Is there a complete gap above band 1 of a rectangular lattice with plane group pm?

An atom in the infinite continuum has H = −∇² + V with

V = −0.3 cos y + 0.5 sin y + 0.2 cos x cos y.

The coordinates are the phases bᵢ·r of the cell's reciprocal basis, so ∇² = ∂x² + 0.5∂y², with energies in units of ħ²b₁²/2m. Reciprocal vectors G = (h, j) have integer entries, and |G|² = h² + 0.5j². Bound Δ = min E₂(k) − max E₁(k), over the whole Brillouin zone of the primitive cell.

Bounds are rounded outwards (lower ones down, upper ones up), and squared distances are rounded up. Percentages and bounds on Δ come from the printed numbers, unless marked “before rounding” or “by slope”.

Term by term V ≥ −(0.3×1 + 0.5×1 + 0.2×1) = −1, and subdividing the cell proves V ≥ v = −0.708. Treated as separate oscillators (uncertified), the wells give Δ ≈ 0.53.

well at (in units of π) | per primitive cell | V | curvatures κ | quanta √(2κ) | lowest level
(1, 7/4) | 1 | −0.707 | 0.141, 0.354 | 0.531, 0.841 | −0.021

Symmetry and time reversal leave 1/4 of the zone, a quadrilateral with corners Γ = (0, 0), Y = (0, 1/2), X = (1/2, 0) and S = (1/2, 1/2), where |k|² ≤ 3/8. Plane waves up to a cutoff give upper bounds. On the rest H(k) ≥ d(G) = (|G| − |k|max)² − 0.708. If every d exceeds 0.5, subtracting Σ V|G⟩⟨G|V/(d − 0.5) over them (Schur) gives a lower matrix, whose levels below 0.5 are lower bounds at every k. Where a coarse search puts the edges, the two matrices give:

G² up to | waves | least d | E₁ at S | E₂ at X
2 | 11 | (√3 − 0.612)² − 0.708 ≈ 0.55 | [−1.5969, −0.0062] | [−1.1856, 0.0403]
5.5 | 27 | (√6 − 0.612)² − 0.708 ≈ 2.7 | [−0.02228, −0.02189] | [0.03503, 0.03526]
11 | 51 | (√12 − 0.612)² − 0.708 ≈ 7.4 | [−0.0221338, −0.0221336] | [0.0351420, 0.0351422]

With 51 waves, the symmetry points and corners show that Δ ≤ 0.0352 + 0.0222 = 0.0574:

k | levels for V = 0 | E₁ | E₂
Γ | 0, 1/2 (×2) | [−0.2478, −0.2477] | [0.4244, 0.4245]
Y | 1/8 (×2) | [−0.2366, −0.2365] | [0.2959, 0.2960]
X | 1/4 (×2) | [−0.0312, −0.0311] | [0.0351, 0.0352]
S | 3/8 (×4) | [−0.0222, −0.0221] | [0.0484, 0.0485]

In between, use that H(k) − |k|² is affine in k. Cut the domain into six cells and freeze the lowest state of each centre. Its energy is at least E₁ and convex in k, so the corners prove E₁ ≤ 0.0135:

corners | top Ritz value there
Γ, Y, (1/4, 1/4) | −0.2197, −0.2022, −0.1803
Γ, X, (1/4, 1/4) | −0.2432, 0.0013, −0.1689
(1/4, 1/4), Y, S | −0.1652, −0.2305, 0.0135
(1/4, 1/4), X, (1/2, 1/4) | −0.1695, 0.0014, −0.0021
(1/4, 1/4), (1/2, 1/4), (3/8, 3/8) | −0.1775, −0.0005, −0.0979
(3/8, 3/8), (1/2, 1/4), S | −0.0899, −0.0061, −0.0004

For E₂, cut the domain afresh, and in each cell add to the lower matrix a large multiple of the projector on the centre's lowest state. That has rank one, so the least eigenvalue μ is still at most E₂. For any point c, μ − |k − c|² is concave in k, so its least value at the corners bounds the whole cell. With rounded entries this gives E₂ ≥ 0.0090:

corners | μ there | c | squared distance to c | least difference
Γ, Y, S | 0.3784, 0.2805, 0.0168 | (0.49, 0.49) | 0.3602, 0.2402, 0.0002 | 0.0166
Γ, (1/4, 0), (1/4, 1/4) | 0.4218, 0.3060, 0.3037 | (0.25, 0.13) | 0.0710, 0.0085, 0.0072 | 0.2965
(1/4, 0), (3/8, 1/8), (1/4, 1/4) | 0.3057, 0.1455, 0.3047 | (3/8, 1/8) | 0.0235, 0, 0.0235 | 0.1455
(1/4, 0), X, (3/8, 1/8) | 0.3042, 0.0105, 0.1461 | X | 0.0625, 0, 0.0235 | 0.0105
(1/4, 1/4), X, (1/2, 1/4) | 0.2986, 0.0145, 0.0203 | (0.5, 0.1) | 0.0738, 0.0050, 0.0113 | 0.0090
(1/4, 1/4), (1/2, 1/4), S | 0.2971, 0.0206, 0.0268 | (0.5, 0.35) | 0.0675, 0.0050, 0.0113 | 0.0155

Conversely, E₁ ≥ −0.02213380 at S and E₂ ≤ 0.03514211 at X, so Δ ≤ 0.05727591. The slack is the distance to that, as a share of its size. Now bisect the worst cell repeatedly, each half keeping its parent's bound if that is better. Here the corner values and distances aren't rounded. For comparison, the last column uses only that √(E + 0.708) has slope at most 1 in k, with at least as many cells.

cells | max E₁ ≤ | min E₂ ≥ | Δ ≥ | slack | time | Δ ≥, by slope
2 + 2 | 0.0637 | −0.0172 | −0.0809 | 241% | 11 ms | −0.8731
6 + 6 | 0.0135 | 0.0093 | −0.0042 | 107% | 42 ms | −0.4334
24 + 24 | −0.0088 | 0.0239 | 0.0327 | 43% | 0.2 s | −0.1146
100 + 100 | −0.02176 | 0.03486 | 0.05662 | 1.1% | 0.8 s | 0.0037
400 + 400 | −0.02213362 | 0.03514208 | 0.05727570 | 0.00037% | 3.3 s | 0.0434

So 0.05727570 ≤ Δ ≤ 0.05727591, and the gap is complete. Before rounding, the cutoff's uncertainty in the two levels behind the upper bound makes up nearly all of this interval. Discarding the cells whose bounds rule them out puts the maximum within 0.0015 of S and the minimum within 0.0011 of X, up to symmetry, so the gap is indirect. The oscillator estimate is about 9.3 times the gap.

The same proof at other depths gives:

V scaled by | max E₁ | min E₂ | Δ
0.25 | [0.2889, 0.2890] | [0.1916, 0.1917] | [−0.0974, −0.0972]
0.5 | [0.1926, 0.1928] | [0.1841, 0.1844] | [−0.0087, −0.0082]
0.75 | [0.0883, 0.0884] | [0.1161, 0.1162] | [0.0277, 0.0279]
1 | [−0.02213380, −0.02213362] | [0.03514208, 0.03514211] | [0.05727570, 0.05727591]

The gap opens between 0.5 and 0.75 times this depth.